Handy–Bessis bounds for the triple well x⁸ − 3x⁶ + 2x⁴ + x²

A particle on the whole line has H = p² + V, with V = x⁸ − 3x⁶ + 2x⁴ + x² and ħ = 2m = 1. V has a local minimum of 0 at x = 0; local minima of 0.929 at x ≈ ±1.19; local maxima of 1.00 at x ≈ ±1.00. Bound the lowest level, E₀.

Bounds, including derived ones, are rounded outwards (lower ones down, upper ones up). Widths come from the printed numbers.

The lowest state has no node, so μₜ = ∫xᵗψ dx are the moments of a positive measure. For a test function h, (H − E)h = R with
  R = −h″ + (x⁸ − 3x⁶ + 2x⁴ + x² − E)h.
At E = E₀, ∫Rψ dx = 0. Taking h = xᵗ for even t gives
  μₜ₊₈ − 3μₜ₊₆ + 2μₜ₊₄ + μₜ₊₂ − Eμₜ − t(t − 1)μₜ₋₂ = 0
With μ₀ = 1, in terms of E, μ₂, μ₄ and μ₆,
  μ₈ = E − μ₂ − 2μ₄ + 3μ₆
  μ₁₀ = 2 + 3E − 3μ₂ + Eμ₂ − 7μ₄ + 7μ₆
  μ₁₂ = 6 + 7E + 5μ₂ + 3Eμ₂ − 17μ₄ + Eμ₄ + 14μ₆
  μ₁₄ = 14 + 14E + 22μ₂ + 7Eμ₂ − 5μ₄ + 3Eμ₄ + 25μ₆ + Eμ₆
  μ₁₆ = 28 + 25E + E² + 59μ₂ + 13Eμ₂ + 26μ₄ + 5Eμ₄ + 96μ₆ + 6Eμ₆

Their Hankel matrix must be positive. For instance,
  μ₄μ₈ − μ₆² = Eμ₄ − μ₂μ₄ − 2μ₄² + 3μ₄μ₆ − μ₆² ≥ 0
  μ₆μ₁₀ − μ₈² = −E² + 2Eμ₂ + 4Eμ₄ + 2μ₆ − 3Eμ₆ − μ₂² − 4μ₂μ₄ + 3μ₂μ₆ + Eμ₂μ₆ − 4μ₄² + 5μ₄μ₆ − 2μ₆² ≥ 0
Where that fails, some h has R > 0, which the integral above forbids at E₀. At E = 0.7,
  h = x⁴ − 10x² + 27
  h″ = 12x² − 20
  R = x¹² − 13x¹⁰ + 59x⁸ − 100x⁶ + 43.3x⁴ + 22x² + 1.1
R is positive, with minimum 1.1 at x = 0. As h > 0 too, the local energy E + R/h exceeds E, and E₀ > 0.7 (Barta).
At E = 1.5,
  h = x⁶ − 10x⁴ + 40x² − 56
  h″ = 30x⁴ − 120x² + 80
  R = x¹⁴ − 13x¹² + 72x¹⁰ − 195x⁸ + 236.5x⁶ − 87x⁴ + 4x² + 4
R is positive, with minimum 2.3 at x ≈ ±0.577. Here h changes sign at x ≈ ±1.69. Kept only where h < 0, so that hR < 0, the test function is a trial state of energy below E, so E₀ < 1.5.
The table has the best bounds found as more moments are used, each with an exactly checked h. Diagonalization guides the search for E. The interval's width is relative to the first excitation energy, E₁ − E₀ ≈ 2.69.

moments up to | largest parity block | E₀ | width | seconds
x⁸ | 3 | ≥ −0.1 | — | 0.03
x¹⁰ | 3 | ≥ −0.1 | — | 0.03
x¹² | 4 | ≥ 0.86 | — | 0.03
x¹⁴ | 4 | [0.86, 1.42] | 0.21 | 0.04
x¹⁶ | 5 | [1.07, 1.42] | 0.13 | 0.04
x²⁰ | 6 | [1.08, 1.222] | 0.053 | 0.05
x²⁴ | 7 | [1.1688, 1.179] | 0.0038 | 0.06
x²⁸ | 8 | [1.1699, 1.1742] | 0.0016 | 0.07
x³² | 9 | [1.17222, 1.17308] | 3.2×10⁻⁴ | 0.09
x⁴⁰ | 11 | [1.172569, 1.172597] | 1.0×10⁻⁵ | 0.1

Any positive factor may multiply both the measure and the test function, which changes the recursion. With moments up to x²⁰, and factors scaled to the diagonalized state's size:

factor | E₀ | width
exp(−0.3x²) | [1.09, 1.184] | 0.035
exp(−0.7x²) | [1.147, 1.210] | 0.023
exp(−2x²) | [1.09, 1.190] | 0.037
exp(−0.15x⁴) | [1.166, 1.179] | 0.0048
exp(−0.4x⁴) | [1.1697, 1.179] | 0.0035
exp(−x⁴) | ≤ 1.43 | —

With the factor exp(−0.4x⁴),
  R = −h″ + 3.2x³h′ + (x⁸ − 5.56x⁶ + 2x⁴ + 5.8x² − E)h
  μₜ₊₈ − 5.56μₜ₊₆ + 2μₜ₊₄ + 0.2(16t + 29)μₜ₊₂ − Eμₜ − t(t − 1)μₜ₋₂ = 0
At E = 1.13,
  h = x⁸ − 3.7x⁶ + 13x⁴ − 14.5x² + 25.5
  h′ = 8x⁷ − 22.2x⁵ + 52x³ − 29x
  h″ = 56x⁶ − 111x⁴ + 156x² − 29
  R = x¹⁶ − 9.26x¹⁴ + 35.572x¹² − 62.78x¹⁰ + 38.49x⁸ + 19.201x⁶ − 29.59x⁴ + 8.285x² + 0.185
R is positive, with minimum 0.17 at x ≈ ±0.779. Also h > 0, so E₀ > 1.13.
At E = 1.187,
  h = x¹⁰ − 8.2x⁸ + 23x⁶ − 63x⁴ + 68.8x² − 116
  h′ = 10x⁹ − 65.6x⁷ + 138x⁵ − 252x³ + 137.6x
  h″ = 90x⁸ − 459.2x⁶ + 690x⁴ − 756x² + 137.6
  R = x¹⁸ − 13.76x¹⁶ + 70.592x¹⁴ − 169.48x¹² + 206.413x¹⁰ − 129.7946x⁸ + 42.659x⁶ − 7.859x⁴ + 1.5344x² + 0.092
R is positive, with minimum 0.092 at x = 0. Here h changes sign at x ≈ ±2.42, so E₀ < 1.187.

moments up to | E₀ with this factor | width | seconds
x⁸ | ≥ −46.0 | — | 0.04
x¹⁰ | [−22.9, 3.1] | 9.7 | 0.04
x¹² | [−0.7, 3.1] | 1.4 | 0.05
x¹⁴ | [0.84, 1.35] | 0.19 | 0.05
x¹⁶ | [1.141, 1.35] | 0.078 | 0.04
x²⁰ | [1.1697, 1.179] | 0.0035 | 0.06
x²⁴ | [1.1713, 1.17302] | 6.4×10⁻⁴ | 0.06
x²⁸ | [1.17251, 1.17265] | 5.2×10⁻⁵ | 0.08
x³² | [1.172563, 1.1725865] | 8.7×10⁻⁶ | 0.1
x⁴⁰ | [1.17258385, 1.17258390] | 1.9×10⁻⁸ | 0.2

E₀ is concave in the coefficient of x² in V, with slope ⟨x²⟩. The same method gives E₀ ≥ 1.0978878 at 0.8 and E₀ ≥ 1.24463 at 1.2. The chords to E₀ ≤ 1.17258390 at 1 put ⟨x²⟩ in [0.360, 0.374], and diagonalization gives 0.367.

Let E* be the lowest level for odd states. With test functions x exp(−0.4x⁴) h,
  R = −h″ + (3.2x³ − 2x⁻¹)h′ + (x⁸ − 5.56x⁶ + 2x⁴ + 9x² − E)h
  μₜ₊₈ − 5.56μₜ₊₆ + 2μₜ₊₄ + 0.2(16t + 45)μₜ₊₂ − Eμₜ − t(t + 1)μₜ₋₂ = 0
  μ₈ = E − 9μ₂ − 2μ₄ + 5.56μ₆
  μ₁₀ = (3750 + 3475E − 31275μ₂ + 625Eμ₂ − 16575μ₄ + 18071μ₆)/625
  μ₁₂ = (521250 + 451775E − 3753475μ₂ + 86875Eμ₂ − 2241425μ₄ + 15625Eμ₄ + 1997494μ₆)/15625
At E = 3.7,
  h = x⁸ − 5x⁶ + 20x⁴ − 26x² + 41.8
  h′ = 8x⁷ − 30x⁵ + 80x³ − 52x
  h″ = 56x⁶ − 150x⁴ + 240x² − 52
  R = x¹⁶ − 10.56x¹⁴ + 49.8x¹² − 112.6x¹⁰ + 81.66x⁸ + 98.092x⁶ − 180.8x⁴ + 72.4x² + 1.34
R is positive, with minimum 0.31 at x ≈ ±0.987. Also h > 0, so E* > 3.7.
At E = 3.88,
  h = x¹⁰ − 8.6x⁸ + 27x⁶ − 71x⁴ + 81.65x² − 127.4
  h′ = 10x⁹ − 68.8x⁷ + 162x⁵ − 284x³ + 163.3x
  h″ = 90x⁸ − 481.6x⁶ + 810x⁴ − 852x² + 163.3
  R = x¹⁸ − 14.16x¹⁶ + 76.816x¹⁴ − 197.32x¹² + 228.97x¹⁰ − 38.606x⁸ − 161.716x⁶ + 144.09x⁴ − 43.402x² + 4.412
R is positive, with minimum 0.066 at x ≈ ±0.510. Here h changes sign at x ≈ ±2.39, so E* < 3.88.
Moments up to x⁴⁰ put E* in [3.86286086, 3.86286104], and E* − E₀ in [2.69027696, 2.69027719].